Three strictly correlated electrons in a dot of 10 squares

In the continuous plane, the density ρ is constant on unit squares, listed with their lowest corners: A (0,0) 0.1, B (0,1) 0.3, C (1,1) 0.1, D (2,1) 0.4, E (0,2) 0.5, F (1,2) 0.2, G (2,2) 0.1, H (3,2) 0.4, J (1,3) 0.4, K (1,4) 0.5. Pairs at distance d repel with w = 1/d. V is the least mean repulsion of any plan, a joint distribution of the 3 positions with density ρ.

Bounds on V are rounded outwards (lower ones down, upper ones up). Gaps come from the printed numbers.

With ∫rρ = (4.9, 7.9) and ∫r²ρ = 35.80, the mean d² of a pair is at most (35.80 − 86.42/3) ≈ 6.99, which would need a fixed centre of mass. As w is falling and convex in d², V ≥ 1.134.

A plan on cell centres becomes a continuous one, with the same distances, when all particles slide together across their cells. This one gives V ≤ 1.316:
probability | cells | d² | repulsion, rounded
0.1 | AFK | 5, 17, 4 | 0.447 + 0.243 + 0.500 = 1.190
0.1 | BFH | 2, 10, 4 | 0.707 + 0.316 + 0.500 = 1.523
0.2 | BHJ | 10, 5, 5 | 0.316 + 0.447 + 0.447 = 1.210
0.1 | CHJ | 5, 4, 5 | 0.447 + 0.500 + 0.447 = 1.394
0.1 | DEJ | 5, 5, 2 | 0.447 + 0.447 + 0.707 = 1.601
0.3 | DEK | 5, 10, 5 | 0.447 + 0.316 + 0.447 = 1.210
0.1 | EGK | 4, 5, 5 | 0.500 + 0.447 + 0.447 = 1.394

For a lower bound, take any plan and round each coordinate up or down at random, independently and without bias, to a mesh of spacing h. That adds a variance of h²/6 on average, so if w″ ≤ κ the repulsion rises by at most κh²/6 for each pair and axis, or κh² in all. Lowering 1/d to (3c² − d²)/(2c³) for d < c makes κ = 2/c³. Whatever the plan, each cell's weight goes equally to its corners, giving node occupations m. So for any potential u on the nodes, the rounded plan costs at least the mesh bound, Σmu + min(repulsion − Σu), minimized over all their configurations. For h = 1 and c = 2.5, with an optimal u rounded:
y = 0, x = 0, 1: m = 0.025, 0.025; u = 0, 0.078
y = 1, x = 0, 1, 2, 3: m = 0.1, 0.125, 0.125, 0.1; u = 0.152, 0.293, 0.293, 0.188
y = 2, x = 0, 1, 2, 3, 4: m = 0.2, 0.275, 0.2, 0.225, 0.1; u = 0.293, 0.449, 0.464, 0.329, 0.129
y = 3, x = 0, 1, 2, 3, 4: m = 0.125, 0.275, 0.175, 0.125, 0.1; u = 0.329, 0.464, 0.49, 0.329, 0.129
y = 4, x = 1, 2: m = 0.225, 0.225; u = 0.329, 0.329
y = 5, x = 1, 2: m = 0.125, 0.125; u = 0.129, 0.129
Rounded down, Σmu is 0.9598 and the minimum is 0.1744, with particles at (1, 0), (2, 3) and (2, 3).

Finer meshes, with upper bounds from sliding plans across cells of side h (the best of which stands for V in gap/V), give
h | nodes | c | mesh bound | κh², rounded up | V ≥ | V ≤ | gap/V | time
1 | 20 | 2.5 | 1.134 | 0.128 | 1.006 | 1.316 | 25% | 0.02 s
1/2 | 59 | 2.2 | 1.200 | 0.047 | 1.153 | 1.259 | 8.5% | 0.06 s
1/3 | 118 | 2.2 | 1.206 | 0.021 | 1.185 | 1.248 | 5.1% | 0.2 s
1/4 | 197 | 2.1 | 1.217 | 0.014 | 1.203 | 1.244 | 3.3% | 1 s
1/6 | 415 | 2 | 1.2265 | 0.0070 | 1.2195 | 1.2410 | 1.7% | 10 s

Averages over the finest plan (uncertified):
one electron in | the others' centre | nearest neighbour
A, around (0.5, 0.5) | (1.8, 3.1) | 2.4
B, around (0.5, 1.5) | (2.2, 3.1) | 2.1
C, around (1.5, 1.5) | (2.0, 3.2) | 2.0
D, around (2.5, 1.5) | (1.1, 3.3) | 2.2
E, around (0.5, 2.5) | (2.1, 2.8) | 2.0
F, around (1.5, 2.5) | (1.6, 2.8) | 2.1
G, around (2.5, 2.5) | (0.8, 2.7) | 2.1
H, around (3.5, 2.5) | (1.0, 2.6) | 2.4
J, around (1.5, 3.5) | (1.8, 1.9) | 2.1
K, around (1.5, 4.5) | (1.6, 2.0) | 2.3